13 repelling beads joined by 12 springs

Classical beads a to m move in three dimensions. Each of the springs ab, bc, bm, cd, ce, cf, fg, gh, gi, gl, ij, ik has the energy r²/2, and each of the 78 pairs of beads adds 1/r², r being their distance. Springs can cross. Enclose the lowest energy E₀.

Bounds are rounded outwards (lower ones down, upper ones up), the best c down, and energies in other dimensions up. Unless stated otherwise, gaps come from the printed bounds.

For any w > 0, 1/r² ≥ m(w) − wr²/2 with m = √(2w), and equality at w = 2/r⁴. Giving each pair a weight w leaves Σ m(w) plus a quadratic form in the positions, with the matrix Ω = L − L(w), where L is the springs' graph Laplacian and L(w) that of the weights. So Ω ⪰ 0 proves E₀ ≥ Σ m(w).

Equal weights. The degrees are 1, 3, 4, 1, 1, 2, 4, 1, 3, 1, 1, 1, 1, and det(λ − L) = λ(λ − 1)⁴(λ⁴ − 9λ³ + 22λ² − 11λ + 1)(λ⁴ − 11λ³ + 38λ² − 45λ + 13). Its lowest nonzero root, 0.11699, must cover the eigenvalue 13w of L(w), so w = 0.008999 (rounded down) and E₀ ≥ 10.46.

Paths. There are 12, 19, 18, 13, 12, 4 pairs at graph distances D = 1, 2, 3, 4, 5, 6. Try w = c/D⁴. By Cauchy–Schwarz a pair's r² is at most D times the sum of r² along a shortest path, so it loads each spring there by c/D³, shared equally among such paths. The loads, divided by c, are
cf fg: 1 + 4/8 + 8/27 + 13/64 + 12/125 + 4/216 = 2.1139
bc gi: 1 + 5/8 + 7/27 + 5/64 + 8/125 + 4/216 = 2.0449
cd ce gh gl: 1 + 3/8 + 3/27 + 3/64 + 2/125 = 1.549
ab bm ij ik: 1 + 2/8 + 3/27 + 1/64 + 3/125 + 2/216 = 1.41
Loads up to 1 keep Ω ⪰ 0, so c ≈ 0.4731. The unrounded c gives m ≈ 0.9727, 0.2432, 0.1081, 0.0608, 0.0389, 0.0270 and E₀ ≥ 19.60. Testing Ω directly allows c = 0.5626, for 21.37.

Free weights. E is convex in the Gram matrix of the beads, so its minimum in 12 dimensions is easy to find, and its unrounded distances give the best w, here rounded down.
pairs | D | r | w | m | r in 3D
ab bm ij ik | 1 | 1.321 | 0.656 | 1.1454 | 1.32
bc gi | 1 | 1.549 | 0.347 | 0.8331 | 1.55
cd ce gh gl | 1 | 1.357 | 0.59 | 1.0863 | 1.36
cf fg | 1 | 1.555 | 0.342 | 0.8270 | 1.56
ac cm gj gk | 2 | 2.604 | 0.0434 | 0.2946 | 2.62
am jk | 2 | 2.018 | 0.12 | 0.4899 | 1.98
bd be hi il | 2 | 2.295 | 0.0721 | 0.3797 | 2.31
bf fi | 2 | 2.810 | 0.032 | 0.2530 | 2.81
cg | 2 | 3.108 | 0.0214 | 0.2069 | 3.11
de hl | 2 | 2.109 | 0.101 | 0.4494 | 2.07
df ef fh fl | 2 | 2.341 | 0.0666 | 0.3650 | 2.34
ad ae dm em hj hk jl kl | 3 | 3.187 | 0.0193 | 0.1965 | 2.89–3.53
af fj fk fm | 3 | 3.750 | 0.0101 | 0.1421 | 3.76
bg ci | 3 | 4.282 | 0.00594 | 0.1090 | 4.27
ch cl dg eg | 3 | 3.724 | 0.0104 | 0.1442 | 3.74
ag cj ck gm | 4 | 5.132 | 0.00288 | 0.0759 | 5.13
bh bl di ei | 4 | 4.777 | 0.00384 | 0.0876 | 4.63
bi | 4 | 5.467 | 0.00223 | 0.0668 | 5.62
dh dl eh el | 4 | 4.318 | 0.00575 | 0.1072 | 4.20–4.69
ah al dj dk ej ek hm lm | 5 | 5.568 | 0.00208 | 0.0645 | 5.18–5.57
ai bj bk im | 5 | 6.286 | 0.00128 | 0.0506 | 6.51
aj ak jm km | 6 | 7.076 | 0.000797 | 0.0399 | 7.26–7.53
Ω has the diagonal 0.122, 1.146, 1.99, 0.102, 0.102, 0.945, 1.99, 0.102, 1.146, 0.122, 0.122, 0.102, 0.122, and exact elimination finds only the positive pivots 0.122, 0.176, 0.378, 0.005, 0.001, 0.173, 0.223, 0.003, 0.05, 0.001, 0.0005, 0.0002. So E₀ ≥ 23.958. Weights of 14 digits (0.03 s) give 23.974, and with the best of 150 descents in 3D,
23.974 ≤ E₀ ≤ 24.017.

Relative to the upper bound, the gap is 56% with equal weights, 18% with paths, 11% with the best c and 0.18% with free weights. The relaxed optimum spans 7 dimensions (numerically), with Σx² = 77.7, 6.52, 5.23, 2.22, 2.22, 2.04, 2.04 along its principal axes. The trial has Σx² = 80.6, 10.4, 8.23. Of the gap, from unrounded values, 0.6% is the quadratic form Ω, and the tangents lose 99.4%, led by the rows of ad (76.7%), dh (7.7%) and ah (6.4%). The best energies found in 1D (56.782) and in 2D (24.375) obey the same bound.